Handy–Bessis bounds for the potential 6/r⁴ − 1/r + r² + r⁴ + 0.1r⁶ (three dimensions, ℓ = 1)

A particle in three dimensions has H = ½p² + V(r), with V = 6/r⁴ − 1/r + r² + r⁴ + 0.1r⁶ and ħ = m = 1. Its angular momentum is ℓ = 1. Bound the lowest level of this sector, E₀.

Bounds, including derived ones, are rounded outwards (lower ones down, upper ones up). Widths and widening factors come from the printed numbers, and keep two significant digits.

The reduced radial function u obeys −0.5u″ + Uu = Eu, with U = 6r⁻⁴ + r⁻² − r⁻¹ + r² + r⁴ + 0.1r⁶, and vanishes at the origin faster than any power. The lowest state has no node, so μₜ = ∫rᵗu dr are the moments of a positive measure. For a test function h, (H − E)h = R with
  R = −0.5h″ + (0.1r⁶ + r⁴ + r² − r⁻¹ + r⁻² + 6r⁻⁴ − E)h.
At E = E₀, ∫Ru dr = 0. Taking h = rᵗ for any integer t gives
  0.1μₜ₊₆ + μₜ₊₄ + μₜ₊₂ − Eμₜ − μₜ₋₁ − 0.5(t + 1)(t − 2)μₜ₋₂ + 6μₜ₋₄ = 0
With μ₀ = 1, in terms of E, μ₁, μ₋₁, μ₂, μ₋₂, μ₃, μ₋₃, μ₄, μ₋₄ and μ₅,
  μ₆ = 10E + 10μ₋₁ − 10μ₂ − 10μ₋₂ − 10μ₄ − 60μ₋₄
  μ₋₅ = (−10μ₁ + 10Eμ₋₁ + 10μ₋₂ − 10μ₃ − μ₅)/60
  μ₇ = 10 + 10Eμ₁ − 10μ₋₁ − 10μ₃ − 60μ₋₃ − 10μ₅
  μ₋₆ = (−10 − 10μ₂ + 10Eμ₋₂ + 10μ₋₃ − μ₄ + 20μ₋₄)/60

Their Hankel matrix must be positive, also when weighted by r. Where that fails, some h has R > 0, which the integral above forbids at E₀. At E = 8,
  h = 4r − 28.5 + 72r⁻¹ − 77r⁻² + 40r⁻³ − 10r⁻⁴ + r⁻⁵
  h″ = 144r⁻³ − 462r⁻⁴ + 480r⁻⁵ − 200r⁻⁶ + 30r⁻⁷
  R = 0.4r⁷ − 2.85r⁶ + 11.2r⁵ − 36.2r⁴ + 80r³ − 106.5r² + 80.1r + 137 − 502.5r⁻¹ + 505.5r⁻² − 218r⁻³ + 23r⁻⁴ + 234r⁻⁵ − 373r⁻⁶ + 226r⁻⁷ − 60r⁻⁸ + 6r⁻⁹
R is positive for r > 0, with minimum 0.15 at r ≈ 1.26. As h > 0 too, the local energy E + R/h exceeds E, and E₀ > 8 (Barta).
At E = 10,
  h = 170r² − 1057r + 2562.08 − 3127.7r⁻¹ + 2130r⁻² − 830r⁻³ + 180r⁻⁴ − 20r⁻⁵ + r⁻⁶
  h″ = 340 − 6255.4r⁻³ + 12780r⁻⁴ − 9960r⁻⁵ + 3600r⁻⁶ − 600r⁻⁷ + 42r⁻⁸
  R = 17r⁸ − 105.7r⁷ + 426.208r⁶ − 1369.77r⁵ + 2945.08r⁴ − 4267.7r³ + 3010.08r² + 6440.3r − 22253.7 + 26807.92r⁻¹ − 14409.22r⁻² − 192r⁻³ + 10143.48r⁻⁴ − 14596.2r⁻⁵ + 11170r⁻⁶ − 4701r⁻⁷ + 1060r⁻⁸ − 120r⁻⁹ + 6r⁻¹⁰
R is positive for r > 0, with minimum 0.092 at r ≈ 1.29. Also h > 0, so E₀ > 10.
At E = 20,
  h = r² − 16r + 93.2 − 234.4r⁻¹ + 288r⁻² − 190r⁻³ + 69r⁻⁴ − 13r⁻⁵ + r⁻⁶
  h″ = 2 − 468.8r⁻³ + 1728r⁻⁴ − 2280r⁻⁵ + 1380r⁻⁶ − 390r⁻⁷ + 42r⁻⁸
  R = 0.1r⁸ − 1.6r⁷ + 10.32r⁶ − 39.44r⁵ + 123r⁴ − 269.4r³ + 368.1r² − 106.7r − 1490.9 + 4375.8r⁻¹ − 5356.4r⁻² + 3403r⁻³ − 1205.8r⁻⁴ − 265.4r⁻⁵ + 1100r⁻⁶ − 959r⁻⁷ + 394r⁻⁸ − 78r⁻⁹ + 6r⁻¹⁰
R is positive for r > 0, with minimum 0.14 at r ≈ 1.88. Here h changes sign at r ≈ 0.696 and 1.93. Kept only where h < 0, so that hR < 0, the test function is a trial state of energy below E, so E₀ < 20.
The table has the best bounds found as more moments are used, each with an exactly checked h. Diagonalization guides the search for E. The interval's width is relative to the first excitation energy in this sector, E₁ − E₀ ≈ 9.35.

moments | matrix size | E₀ | width | seconds
r⁻⁶ to r⁴ | 6 | ≥ 4.3 | — | 0.03
r⁻⁷ to r⁵ | 7 | ≥ 7.4 | — | 0.03
r⁻⁸ to r⁶ | 8 | [7.4, 42.0] | 3.7 | 0.08
r⁻⁹ to r⁷ | 9 | [8.9, 39.7] | 3.3 | 0.09
r⁻¹¹ to r⁹ | 11 | [10.3, 11.7] | 0.15 | 0.1
r⁻¹³ to r¹¹ | 13 | [11.02, 11.32] | 0.032 | 0.2
r⁻¹⁵ to r¹³ | 15 | [11.049, 11.092] | 0.0046 | 0.2
r⁻¹⁷ to r¹⁵ | 17 | [11.0760, 11.0819] | 6.3×10⁻⁴ | 0.3
r⁻²¹ to r¹⁹ | 21 | [11.07860, 11.078698] | 1.0×10⁻⁵ | 0.6

With moments from r⁻¹³ to r¹¹: leaving out the matrix weighted by r widens the interval to [9.3, 880.4], by a factor of 2900.

Let E* be the lowest level for ℓ = 2. With test functions h,
  R = −0.5h″ + (0.1r⁶ + r⁴ + r² − r⁻¹ + 3r⁻² + 6r⁻⁴ − E)h
  0.1μₜ₊₆ + μₜ₊₄ + μₜ₊₂ − Eμₜ − μₜ₋₁ − 0.5(t + 2)(t − 3)μₜ₋₂ + 6μₜ₋₄ = 0
  μ₆ = 10E + 10μ₋₁ − 10μ₂ − 30μ₋₂ − 10μ₄ − 60μ₋₄
  μ₋₅ = (−10μ₁ + 10Eμ₋₁ + 10μ₋₂ − 10μ₃ − 20μ₋₃ − μ₅)/60
  μ₇ = 10 + 10Eμ₁ − 30μ₋₁ − 10μ₃ − 60μ₋₃ − 10μ₅
At E = 10,
  h = 3r − 20.184 + 49.6r⁻¹ − 56r⁻² + 32r⁻³ − 9r⁻⁴ + r⁻⁵
  h″ = 99.2r⁻³ − 336r⁻⁴ + 384r⁻⁵ − 180r⁻⁶ + 30r⁻⁷
  R = 0.3r⁷ − 2.0184r⁶ + 7.96r⁵ − 25.784r⁴ + 55.8r³ − 77.084r² + 51.7r + 133.84 − 433.816r⁻¹ + 440.848r⁻² − 145.8r⁻³ − 63.104r⁻⁴ + 200.6r⁻⁵ − 274r⁻⁶ + 180r⁻⁷ − 54r⁻⁸ + 6r⁻⁹
R is positive for r > 0, with minimum 0.0069 at r ≈ 1.32. Also h > 0, so E* > 10.
Moments from r⁻²¹ to r¹⁹ put E* in [12.44931, 12.449428], and E* − E₀ in [1.370612, 1.370828].